First stop band of a dielectric stack of three layers

An infinite stack of period 1 has thicknesses d = 0.6, 0.3 and 0.1 and permittivities ε = 12, 2 and 1. Let ν be the period over the vacuum wavelength, and λ = (2πν)². At normal incidence −(p u′)′ = λ w u, with p = 1 and w = ε. Bound the edges ν₁ and ν₂ of the first gap.

Bounds are rounded outwards (lower ones down, upper ones up). Percentages come from the printed numbers, and those after “at least” are rounded down.

The edges are the two lowest antiperiodic eigenvalues λⱼ = 1/xⱼ, and by Hadamard's theorem the period's transfer matrix has (2 + tr T)/4 = Π(1 − λxⱼ). A layer with r = d/p, m = wd and φ² = λrm multiplies (u, pu′) by [[cos φ, r sin φ/φ], [−λm sin φ/φ, cos φ]]. The running product T is a power series with exact rational coefficients, shown here cut short and rounded:

through layer | r | m | T₁₁ | T₁₂ | T₂₁ | T₂₂
1 | 0.6 | 7.2 | 1 − 2.16λ + 0.7776λ² | 0.6 − 0.432λ | −7.2λ + 5.184λ² | 1 − 2.16λ + 0.7776λ²
2 | 0.3 | 0.6 | 1 − 4.41λ + 2.5934λ² | 0.9 − 1.143λ | −7.8λ + 7.146λ² | 1 − 2.61λ + 1.2434λ²
3 | 0.1 | 0.1 | 1 − 5.195λ + 3.3313λ² | 1 − 1.4087λ | −7.9λ + 7.6262λ² | 1 − 2.705λ + 1.3709λ²

The full, unrounded product has
(2 + tr T)/4 ≈ 1 − 1.975 λ + 1.17554 λ² − 0.271531 λ³ + 0.0332578 λ⁴ − 0.00252468 λ⁵ + …

The xⱼ are the Green's operator's eigenvalues, all positive, and Newton's identities give its traces sₙ = Σ xⱼⁿ:
s₁ = Σr Σm/4 = 1×7.9/4 = 1.975
s₂ ≈ 1.975 s₁ − 1.17554 × 2 ≈ 1.54955
s₃ ≈ 1.975 s₂ − 1.17554 s₁ + 0.271531 × 3 ≈ 1.55326
s₄ ≈ 1.975 s₃ − 1.17554 s₂ + 0.271531 s₁ − 0.0332578 × 4 ≈ 1.64937
s₅ ≈ 1.975 s₄ − 1.17554 s₃ + 0.271531 s₂ − 0.0332578 s₁ + 0.00252468 × 5 ≈ 1.79928

Since x₁ ≤ s₁, ν₁ ≥ 0.113 (Lyapunov, Krein). The ratio sₙ/sₙ₋₁ bounds x₁ from below, being a weighted mean of the xⱼ. Likewise the roots of (s₃ − xs₂)(s₅ − xs₄) = (s₄ − xs₃)² are Ritz values, and bound x₁ and x₂ from below. From these s₂ to s₅, x² − 1.5798x + 0.51918 ≈ 0, so x₁ ≥ 1.1135 and x₂ ≥ 0.466. Each leaves less of s₅ for the other: x₁⁵ + x₂⁵ ≤ s₅, with x₂ ≤ x₁, gives x₁ ≤ 1.1219 and x₂ ≤ 0.615. The exact traces confirm all four. Without rounding, in terms of ν = 1/(2π√x), and ending at other traces, against a true gap of about 0.067953 (uncertified, from the roots of 2 + tr T):

last trace | ν₁ | ν₂ | share of the gap proved
1 | ≥ 0.113 | ≥ 0.160 | none
2 | [0.142, 0.180] | ≥ 0.169 | none
3 | [0.147, 0.159] | ≥ 0.176 | 25.0%
4 | [0.1495, 0.1534] | [0.184, 0.357] | 45.0%
5 | [0.15026, 0.15082] | [0.203, 0.234] | 76.8%
6 | [0.150417, 0.150463] | [0.2149, 0.2205] | 94.8%
7 | [0.1504316, 0.1504350] | [0.21781, 0.21869] | 99.1%
8 | [0.1504327, 0.1504330] | [0.21829, 0.21844] | 99.9%
9 | [0.1504327, 0.1504329] | [0.218370, 0.218394] | 99.98%

Nine traces take 20 ms and forbid 0.1504329 < ν < 0.218370, a band 37% as wide as its central frequency. By their upper bounds, the two edges supply at least 56% and 26% of s₁, and 90% and 9.6% of s₃. The travel time is Σ√(rm) ≈ 2.08 + 0.424 + 0.100, so Bragg's condition gives ν ≈ 0.192, inside the gap.